A particle in a floor plan of twelve rectangles

· · A · · ·
· B C D E F
G · H · I ·
J K L · · ·

The columns are 3, 1, 1, 3, 2 and 1 wide, and the rows, from the top, 3, 4, 1 and 3 high. Bound the lowest eigenvalue λ of the continuum −∇² in the lettered region, with ψ = 0 on its walls. Is the five-point finite-difference eigenvalue a bound here?

Bounds are rounded outwards (lower ones down, upper ones up). Gaps and percentages come from the printed bounds.

Enlarging the region lowers λ, so the enclosing 11×11 box gives λ ≥ π²(1/121 + 1/121) ≥ 0.1631. Rounding it into a disc of the same area 56 also lowers it (Faber–Krahn), so λ ≥ 2.4048²π/56 ≥ 0.3244. Along a wall-to-wall chord of length ℓ, the kinetic energy is at least π²/ℓ² per unit probability. Summed over the axis-parallel chords through a point, 1/ℓ² is 1/121 + 1/64 = 185/7744 in C; 1/121 + 1/25 = 146/3025 in L; 1/64 + 1/25 = 89/1600 in E; 1/64 + 1/16 = 5/64 in B, D and F; 1/25 + 1/16 = 41/400 in J; 1/25 + 1/9 = 34/225 in K; and no less in A, G, H and I. So λ ≥ 185π²/7744 ≥ 0.2357.

The inscribed 8×4 rectangle BCDEF gives λ ≤ 5π²/64 ≤ 0.7711. A better trial state mixes the normalized ground states of three rectangles, each extended by zero: u₁ on BCDEF (8×4, level 0.7711), u₂ on EI (2×5, level 2.863) and u₃ on ACHL (1×11, level 9.952). Where they overlap, (∫uᵢuⱼ, ∫∇uᵢ·∇uⱼ) is (0.412, 0.227) for u₁u₂; (0.183, 0.0433) for u₁u₃. These are rounded to the safe side, and ψ = 50u₁ + 2u₂ + u₃ has ∫ψ² ≥ 2605.7 and ∫|∇ψ|² ≤ 1998.884, so λ ≤ 0.7672.

Hersch's method gives each shared edge its own number p, and adds p∫ψ² over that edge to the energy on one side and −p∫ψ² on the other, which changes nothing in total. Each rectangle then separates into intervals with these Robin coefficients at their ends (∞ at walls), and λ is at least the lowest rectangle's level. The table gives each interval's two coefficients and its ground state, with rounded constants and coordinates measured within the rectangle, and adds up the exact levels, each rounded down.

rectangle | x ends: ground state | y ends: ground state | level ≥
A | (∞, ∞): sin(πx) | (−3.02, ∞): sinh(3.02(3−y)) | 9.869 − 9.121 = 0.748
B | (∞, −0.96): sin(0.345x) | (∞, ∞): sin(πy/4) | 0.119 + 0.616 = 0.735
C | (0.96, −0.33): sin(0.508x + 0.49) | (3.02, 3.02): sin(0.675y + 0.22) | 0.258 + 0.456 = 0.714
D | (0.33, 0.04): cos(0.313x − 0.81) | (∞, ∞): sin(πy/4) | 0.097 + 0.616 = 0.713
E | (−0.04, 0.96): sin(0.504(2−x) + 0.48) | (1.52, ∞): sin(0.680(4−y)) | 0.254 + 0.462 = 0.716
F | (−0.96, ∞): sin(0.345(1−x)) | (∞, ∞): sin(πy/4) | 0.119 + 0.616 = 0.735
G | (∞, ∞): sin(πx/3) | (−1.12, ∞): sinh(0.607(1−y)) | 1.096 − 0.369 = 0.727
H | (∞, ∞): sin(πx) | (1.63, −3.02): cosh(3.02y + 0.60) | 9.869 − 9.147 = 0.722
I | (∞, ∞): sin(πx/2) | (∞, −1.52): sinh(1.32y) | 2.467 − 1.732 = 0.735
J | (∞, −0.31): sin(0.152x) | (∞, 1.12): sin(0.834y) | 0.023 + 0.695 = 0.718
K | (0.31, −0.5): cosh(0.606x + 0.56) | (∞, ∞): sin(πy/3) | −0.368 + 1.096 = 0.728
L | (0.5, ∞): sin(1.84(1−x)) | (∞, −1.63): sinh(1.63y) | 3.373 − 2.657 = 0.716

Hence λ ≥ 0.713, set by D. Subdividing tightens this. Each row below uses the optimal p on its grid for the lower bound, and Rayleigh–Ritz with piecewise biquadratic functions for the upper one. Graded parts grow as 1:3:5:… from both ends.

parts per side | numbers p | functions | lower | upper | gap/upper | time
1 | 11 | 23 | 0.716 | 0.752 | 4.8% | 5 ms
2 equal | 70 | 141 | 0.719 | 0.745 | 3.5% | 10 ms
4 equal | 332 | 665 | 0.727 | 0.739 | 1.6% | 30 ms
8 equal | 1432 | 2865 | 0.7317 | 0.7372 | 0.75% | 0.1 s
8 graded | 1432 | 2865 | 0.7343 | 0.7366 | 0.31% | 90 ms
16 graded | 5936 | 11873 | 0.73574 | 0.73640 | 0.090% | 0.6 s

The certificate's 0.713 closes 94% of the gap between Faber–Krahn's 0.3244 and the upper bound 0.73640.

On a box, the five-point Laplacian always underestimates λ. On this region it gives, in floating point:

spacing | inner points | eigenvalue | verdict
1/2 | 175 | 0.73919 | too high
1/3 | 430 | 0.73943 | too high
1/4 | 797 | 0.73897 | too high
1/6 | 1867 | 0.73820 | too high
1/8 | 3385 | 0.73774 | too high
1/12 | 7765 | 0.73724 | too high
1/16 | 13937 | 0.73699 | too high

So it is not a lower bound here.